An SU(N) antiferromagnet on a graph of nine sites and 13 bonds

Each site has one of N colours A, B, …, and Pᵢⱼ swaps two sites. Enclose the lowest eigenvalue E₀ of
  (a) H = P₁₂ + P₁₃ + 4P₂₄ + 4P₂₅ + P₂₆ + 4P₃₄ + 4P₃₅ + P₃₆ + 4P₄₆ + 4P₅₆ + 3P₆₇ + 3P₇₈ + 3P₇₉, with N = 3
  (b) H = P₁₂ + P₁₃ + P₂₄ + P₂₅ + P₂₆ + P₃₄ + P₃₅ + P₃₆ + 2P₄₆ + 2P₅₆ + 2P₆₇ + P₇₈ + P₇₉, with N = 3
  (c) H = 4P₁₂ + 4P₁₃ + 4P₂₄ + 4P₂₅ + P₂₆ + 4P₃₄ + 4P₃₅ + P₃₆ + 3P₄₆ + 3P₅₆ + 4P₆₇ + 4P₇₈ + 4P₇₉, with N = 3

Bounds are rounded outwards (lower ones down, upper ones up). Percentages come from the rounded numbers as printed.

(a) Each swap is ±1, so E₀ ≥ −37. A group of sites is classified by Young diagrams of at most N rows, written by their row lengths. The sum of the swaps of a new site with the group equals the content of the new box, its column minus its row (Jucys and Murphy). Too few colours forbid the lowest contents. The swaps of two new sites with a group add up to their two contents minus their own swap, which must be 1 if their boxes share a row and −1 if they share a column. Split H into the left sides of
  P₂₄ + P₂₅ + P₄₆ + P₅₆ ≥ −2: adding 2 and 6 to {4, 5} gives at least 1 − 2 − 1 from (1, 1), −1 + 0 − 1 from (2)
  P₁₂ + P₂₄ + P₂₅ + P₂₆ + P₁₃ + P₃₄ + P₃₅ + P₃₆ ≥ −4: adding 2 and 3 to {1, 4, 5, 6} gives at least 0 − 1 + 1 from (2, 1, 1), −2 − 1 − 1 from (2, 2), 0 − 2 − 1 from (3, 1), −1 + 0 − 1 from (4)
  P₃₄ + P₃₅ + P₄₆ + P₅₆ ≥ −2: adding 3 and 6 to {4, 5} gives at least 1 − 2 − 1 from (1, 1), −1 + 0 − 1 from (2)
  2(P₂₄ + P₃₄ + P₄₆ + P₂₅ + P₃₅ + P₅₆) ≥ −6: adding 4 and 5 to {2, 3, 6} gives at least 1 + 2 − 1 from (1, 1, 1), 0 − 2 − 1 from (2, 1), −1 + 0 − 1 from (3)
  3(P₆₇ + P₇₈ + P₇₉) ≥ −6: site 7's box has content at least 1 − N = −2
The shared terms add up: 1 + 1 + 2 = 4 for P₂₄, P₂₅, P₄₆, P₅₆, P₃₄, P₃₅. So E₀ ≥ −20.

For an upper bound, take the antisymmetric states of colours ABC on sites 1, 3 and 4; ABC on sites 2, 5 and 6; ABC on sites 7, 8 and 9. A swap is −1 within a group, and between groups its mean is the chance that the two colours agree. So ⟨H⟩ = 1/3 − 1 + 4·(1/3) + 4·(−1) − 1 + 4·(−1) + 4·(1/3) + 1/3 + 4·(1/3) + 4·(−1) + 3·(1/3) + 3·(−1) + 3·(−1) = −43/3 ≤ −14.3333.

Hence −20 ≤ E₀ ≤ −14.3333, a gap of 21% of the trial energy's depth below the spectrum's mean (at 37/3).

(b) Each swap is ±1, so E₀ ≥ −16. Split H into the left sides of
  (1/2)(P₁₂ + P₁₃ + P₂₄ + P₃₄) ≥ −1: adding 1 and 4 to {2, 3} gives at least 1 − 2 − 1 from (1, 1), −1 + 0 − 1 from (2)
  (1/2)(P₁₂ + P₁₃ + P₂₅ + P₃₅) ≥ −1: adding 1 and 5 to {2, 3} gives at least 1 − 2 − 1 from (1, 1), −1 + 0 − 1 from (2)
  (1/2)(P₂₄ + P₂₅ + P₄₆ + P₅₆) ≥ −1: adding 2 and 6 to {4, 5} gives at least 1 − 2 − 1 from (1, 1), −1 + 0 − 1 from (2)
  (1/2)(P₃₄ + P₃₅ + P₄₆ + P₅₆) ≥ −1: adding 3 and 6 to {4, 5} gives at least 1 − 2 − 1 from (1, 1), −1 + 0 − 1 from (2)
  P₂₆ + P₃₆ + P₄₆ + P₅₆ + P₆₇ ≥ −2: site 6's box has content at least −2
  P₆₇ + P₇₈ + P₇₉ ≥ −2: site 7's box has content at least −2
Here 1/2 + 1/2 = 1 for P₁₂, P₁₃, P₂₄, P₃₄, P₂₅, P₃₅; 1/2 + 1/2 + 1 = 2 for P₄₆, P₅₆; 1 + 1 = 2 for P₆₇. So E₀ ≥ −8.

For an upper bound, take the antisymmetric states of colours ABC on sites 1, 2 and 3; ABC on sites 4, 5 and 6; ABC on sites 7, 8 and 9. So ⟨H⟩ = −1 − 1 + 1/3 + 1/3 + 1/3 + 1/3 + 1/3 + 1/3 + 2·(−1) + 2·(−1) + 2·(1/3) − 1 − 1 = −16/3 ≤ −5.3333.

Hence −8 ≤ E₀ ≤ −5.3333, a gap of 25% of the trial energy's depth below the spectrum's mean (at 16/3).

(c) Each swap is ±1, so E₀ ≥ −44. Split H into the left sides of
  (3/2)(P₁₂ + P₁₃ + P₂₄ + P₃₄) ≥ −3: adding 1 and 4 to {2, 3} gives at least 1 − 2 − 1 from (1, 1), −1 + 0 − 1 from (2)
  (3/2)(P₁₂ + P₁₃ + P₂₅ + P₃₅) ≥ −3: adding 1 and 5 to {2, 3} gives at least 1 − 2 − 1 from (1, 1), −1 + 0 − 1 from (2)
  (3/2)(P₂₄ + P₂₅ + P₄₆ + P₅₆) ≥ −3: adding 2 and 6 to {4, 5} gives at least 1 − 2 − 1 from (1, 1), −1 + 0 − 1 from (2)
  P₁₂ + P₂₄ + P₂₅ + P₂₆ + P₁₃ + P₃₄ + P₃₅ + P₃₆ ≥ −4: adding 2 and 3 to {1, 4, 5, 6} gives at least 0 − 1 + 1 from (2, 1, 1), −2 − 1 − 1 from (2, 2), 0 − 2 − 1 from (3, 1), −1 + 0 − 1 from (4)
  (3/2)(P₃₄ + P₃₅ + P₄₆ + P₅₆) ≥ −3: adding 3 and 6 to {4, 5} gives at least 1 − 2 − 1 from (1, 1), −1 + 0 − 1 from (2)
  4(P₆₇ + P₇₈ + P₇₉) ≥ −8: site 7's box has content at least −2
Here 3/2 + 3/2 + 1 = 4 for P₁₂, P₁₃, P₂₄, P₂₅; 3/2 + 1 + 3/2 = 4 for P₃₄, P₃₅; 3/2 + 3/2 = 3 for P₄₆, P₅₆. So E₀ ≥ −24.

For an upper bound, take the antisymmetric states of colours ABC on sites 1, 2 and 4; ABC on sites 3, 5 and 6; ABC on sites 7, 8 and 9. So ⟨H⟩ = 4·(−1) + 4·(1/3) + 4·(−1) + 4·(1/3) + 1/3 + 4·(1/3) + 4·(−1) − 1 + 3·(1/3) + 3·(−1) + 4·(1/3) + 4·(−1) + 4·(−1) = −52/3 ≤ −17.3333.

Hence −24 ≤ E₀ ≤ −17.3333, a gap of 21% of the trial energy's depth below the spectrum's mean (at 44/3).